Ising model on the stacked triangular lattice: how to share the energy among clusters

The infinite stacked triangular lattice consists of the integer points (x, y, z), with metric R² = x² + xy + y² + 2z². Each site has a spin σ = ±1, and H = Σ J σᵢσⱼ, counting each pair once, with couplings labelled by symmetry class.

class | R² | example | pairs per site
1 | 1 | (0,0,0) to (1,0,0) | 3
2 | 2 | (0,0,0) to (0,0,1) | 1
3 | 3 | (0,0,0) to (1,0,1), Δz = ±1 | 6
3′ | 3 | (0,0,0) to (1,1,0), Δz = 0 | 3

Bound the ground-state energy per site, E₀, for (J₁, J₂, J₃, J₃′) = (5, 3, 2, 3), (6, 6, 6, 1) and (10, −1, 10, −9).

With spatial averages C = ⟨σᵢσⱼ⟩, the energy per site is E = 3J₁C₁ + J₂C₂ + 6J₃C₃ + 3J₃′C₃′. If a cluster's energy ε averages to E over its symmetry images, then E₀ ≥ min ε. Equal shares divide each coefficient by the number of such terms in the cluster. Optimized shares, from a linear program, move weight between terms that are congruent under the lattice's symmetries. Consistent marginals also allow differences of congruent products that are not in H, which average to zero too. Every bound is checked exactly on all states. The clusters need not be nested, and a site's letter also stands for its value.

sites | cluster | terms in C₁, C₂, C₃, C₃′ | states up to symmetry
6 | a (0,0,−1), b (1,−1,0), c (−1,0,0), d (0,0,0), e (0,1,0), f (0,0,1) | 3, 2, 6, 3 | 24
9 | a (0,0,−1), b (0,−1,0), c (1,−1,0), d (−1,0,0), e (0,0,0), f (1,0,0), g (−1,1,0), k (0,1,0), l (0,0,1) | 12, 2, 12, 6 | 78
12 | a (1,0,0), b (2,0,0), c (0,1,0), d (2,1,0), e (0,2,0), f (1,2,0), g (1,0,1), k (2,0,1), l (0,1,1), m (2,1,1), o (0,2,1), p (1,2,1) | 12, 6, 12, 12 | 237
14 | a (1,0,0), b (2,0,0), c (0,1,0), d (1,1,0), e (2,1,0), f (0,2,0), g (1,2,0), k (1,0,1), l (2,0,1), m (0,1,1), o (1,1,1), p (2,1,1), r (0,2,1), s (1,2,1) | 24, 7, 24, 12 | 904

The 6-site cluster can be checked by hand. The table below lists its states up to symmetry and a flip of all spins, with their sums of the terms in C₁, C₂, C₃, C₃′, and their energies.
For (5, 3, 2, 3), equal shares for (C₁, C₂, C₃, C₃′) are (5, 3/2, 2, 3), which gives ε₁ ≥ −15.
For (6, 6, 6, 1), equal shares are (6, 3, 6, 1), which gives ε₂ ≥ −45.
For (10, −1, 10, −9), equal shares are (10, −1/2, 10, −9), which gives ε₃ ≥ −118.

abcdef | sums of its terms | 2ε₁ | ε₂ | 2ε₃
++++++ | 3, 2, 6, 3 | 78 | 63 | 124
+++++− | 3, 0, 0, 3 | 48 | 21 | 6
++++−+ | 1, 2, 2, −1 | 18 | 23 | 76
++++−− | 1, 0, 0, −1 | 4 | 5 | 38
+++−++ | −3, −2, 6, 3 | 6 | 15 | 8
+++−+− | −3, 0, 0, 3 | −12 | −15 | −114
+++−−+ | −1, −2, 2, −1 | −14 | −1 | 40
+++−−− | −1, 0, 0, −1 | −16 | −7 | −2
++−+−+ | −1, 2, −2, −1 | −18 | −13 | −44
++−−−+ | 1, −2, −2, −1 | −10 | −13 | 0
+−−+−+ | −3, 2, −6, 3 | −30 | −45 | −236
+−−−−+ | 3, −2, −6, 3 | 18 | −21 | −112

For (5, 3, 2, 3), take σ = −1 only where y ≡ 0 mod 2 (2-site cell). Its moments (C₁, C₂, C₃, C₃′) are (−1/3, 1, −1/3, −1/3), so E₀ ≤ −9. The table gives a lowest state of each cluster under equal shares, and its lower bounds. Gaps, in brackets, are relative to the ordering energy (a uniformly random configuration’s energy minus this one’s), 9. Consistent marginals gain nothing over optimized shares on these clusters. An entry “same” repeats the bound to its left.

sites | lowest state | equal | optimized
6 | +−−+−+ | −15 (67%) | same
9 | ++−−−−−++ | −10 (11%) | −9
12 | +−−++−+−−++− | −15 (67%) | same
14 | ++−−−++++−−−++ | −9 | same

So E₀ = −9. On 9 sites equal shares pick ++−−−−−++, which, averaged over the cluster's symmetries, gives ⟨be⟩ = 1/3 but ⟨bc⟩ = −1/3, although these are congruent.

For (6, 6, 6, 1), take σ = −1 only where z ≡ 0 mod 2 (2-site cell). Its moments are (1, −1, −1, 1), so E₀ ≤ −21. Gaps, in brackets, are relative to the ordering energy, 21. Consistent marginals gain nothing over optimized shares on these clusters.

sites | lowest state | equal | optimized
6 | +−−+−+ | −45 (114%) | same
9 | +−−−+−−−+ | −27 (29%) | −21
12 | +−−++−+−−++− | −45 (114%) | same
14 | +++++++−−−−−−− | −21 | same

So E₀ = −21.

For (10, −1, 10, −9), take σ = +1 only where x − y ≡ 0 mod 3 (3-site cell). Its moments are (−1/3, 1, −1/3, 1), so E₀ ≤ −58. Gaps, in brackets, are relative to the ordering energy, 58. Consistent marginals gain nothing over optimized shares on these clusters.

sites | lowest state | equal | optimized
6 | +−−+−+ | −118 (103%) | same
9 | +−−−+−−−+ | −88 (52%) | −58
12 | +−−++−+−−++− | −118 (103%) | same
14 | +−−+++−+−−+++− | −73 (26%) | −58

So E₀ = −58.

The linear programs for the two largest clusters took 0.09 s on 12 sites and 0.3 s on 14 sites.